Ranking 4 shapes of H₆⁵⁺

Shape I: Sites 1–6 are fixed at (0,1,1), (1,0,1), (2,1,1), (2,2,0), (2,2,2) and (3,0,1), in units of 3.5/√2.
Shape II: Sites 1–6 are fixed at (0,0,1), (1,0,0), (1,1,1), (1,2,0), (2,0,1) and (3,1,1), in units of 3.5/√2.
Shape III: Sites 1–6 are fixed at (0,0,1), (0,1,0), (1,0,0), (2,0,1), (3,0,0) and (3,1,1), in units of 3.5/√2.
Shape IV: Sites 1–6 are fixed at (0,0,0), (0,1,1), (1,0,1), (1,2,1), (2,1,1) and (2,2,2), in units of 3.5/√2.
Each site holds a proton. An electron in ℝ³ has H = −½Δ − Σ Zᵢ/rᵢ in atomic units, Zᵢ being the 6 charges and rᵢ its distances to them. How do I, II, III and IV rank by the ground energy E, and by E + U with the nuclear repulsion U?

Bounds are rounded outwards (lower ones down, upper ones up). Differences and the percentage come from the printed bounds.

First, each one's point group, its repulsion, and the upper bound from an atomic orbital exp(−Zᵢrᵢ) on the best site:
I (Cs): U = 5/3.5 + 3/√24.5 + 6/√36.75 + 1/√61.25 is in [3.15218, 3.15219]. Site 3 feels the potential 4/3.5 + 1/4.95 ≈ 1.34, and gives E ≤ −1.84.
II (C₁): U = 7/3.5 + 3/√24.5 + 4/√36.75 + 1/√61.25 is in [3.39369, 3.39370]. Site 3 is as in I.
III (C₂): U = 7/3.5 + 2/√24.5 + 2/√36.75 + 4/√61.25 is in [3.24507, 3.24508]. Site 3 feels the potential 3/3.5 + 1/4.95 + 1/6.06 ≈ 1.22, and gives E ≤ −1.72.
IV (C₂h): U = 8/3.5 + 2/√24.5 + 4/√36.75 + 1/√73.5 is in [3.46624, 3.46625]. Site 2 feels the potential 3/3.5 + 1/4.95 + 1/6.06 ≈ 1.22, and gives E ≤ −1.72.

By Lieb's monotonicity theorem, E can't fall if none of the 15 distances shrinks.
E(II) ≤ E(I): sending II's sites 1–6 to I's 6, 4, 3, 5, 2, 1 stretches R₁₂ from 3.5 to 6.06 and R₂₅ from 3.5 to 6.06.

Write E = −k²/2. Relative to −½Δ + k²/2, each k/rᵢ has the eigenvalue 1/n on the nth shell of Sturmians (hydrogen orbitals with exponent k) about its site. Raising these to 1/(N+1) past shell N can only strengthen the attraction, and dropping them only weaken it, so finite matrices enclose E (Birman–Schwinger). The table has these enclosures, and how many of the 6 pairs they order.
N | I | II | III | IV | by E | by E+U | time
2 | [−3.56, −0.90] | [−3.57, −1.00] | [−3.56, −0.94] | [−3.57, −0.99] | 0 | 0 | 90 ms
4 | [−2.11, −1.46] | [−2.15, −1.57] | [−2.12, −1.42] | [−2.14, −1.56] | 0 | 0 | 0.1 s
6 | [−1.91, −1.78] | [−1.98, −1.85] | [−1.88, −1.70] | [−1.95, −1.80] | 0 | 2 | 0.3 s
8 | [−1.877, −1.833] | [−1.949, −1.911] | [−1.837, −1.780] | [−1.909, −1.866] | 4 | 5 | 1.5 s

N = 8 leaves open I/III, I/IV in E, and II/III in E + U. The ground state is invariant under its point group, and the same shells give a floor ρ under the second invariant level. So an invariant Gaussian trial function with variance σ² has Temple's E ≥ ⟨H⟩ − σ²/(ρ − ⟨H⟩).
I: 441 functions (21 s) give E ≤ ⟨H⟩ ≤ −1.859343 and σ² ≤ 2.15×10⁻⁵; with ρ = −1.66, E(I) ≥ −1.859343 − 2.15×10⁻⁵/0.199343 ≥ −1.85946.
II: 678 functions (28 s) give E ≤ ⟨H⟩ ≤ −1.933723 and σ² ≤ 3.02×10⁻⁵; with ρ = −1.74, E(II) ≥ −1.933723 − 3.02×10⁻⁵/0.193723 ≥ −1.93388.
III: 339 functions (16 s) give E ≤ ⟨H⟩ ≤ −1.815387 and σ² ≤ 3.20×10⁻⁵; with ρ = −1.59, E(III) ≥ −1.815387 − 3.20×10⁻⁵/0.225387 ≥ −1.81553.
IV: 195 functions (10 s) give E ≤ ⟨H⟩ ≤ −1.892910 and σ² ≤ 4.71×10⁻⁵; with ρ = −1.57, E(IV) ≥ −1.892910 − 4.71×10⁻⁵/0.32291 ≥ −1.89306.

With the best bounds above, the differences in E are IV − II in [0.04066, 0.04097], I − IV in [0.03345, 0.03372] and III − I in [0.04381, 0.04408]. So II < IV < I < III. The widest enclosure is 0.13% of the least difference between II and III, 0.118193. Despite a smaller U, I binds the electron better than III and II binds the electron better than IV. The single orbitals wrongly put I below IV. The differences in E + U are III − I in [0.13669, 0.13698], II − III in [0.03011, 0.03044] and IV − II in [0.11320, 0.11353]. So I < III < II < IV.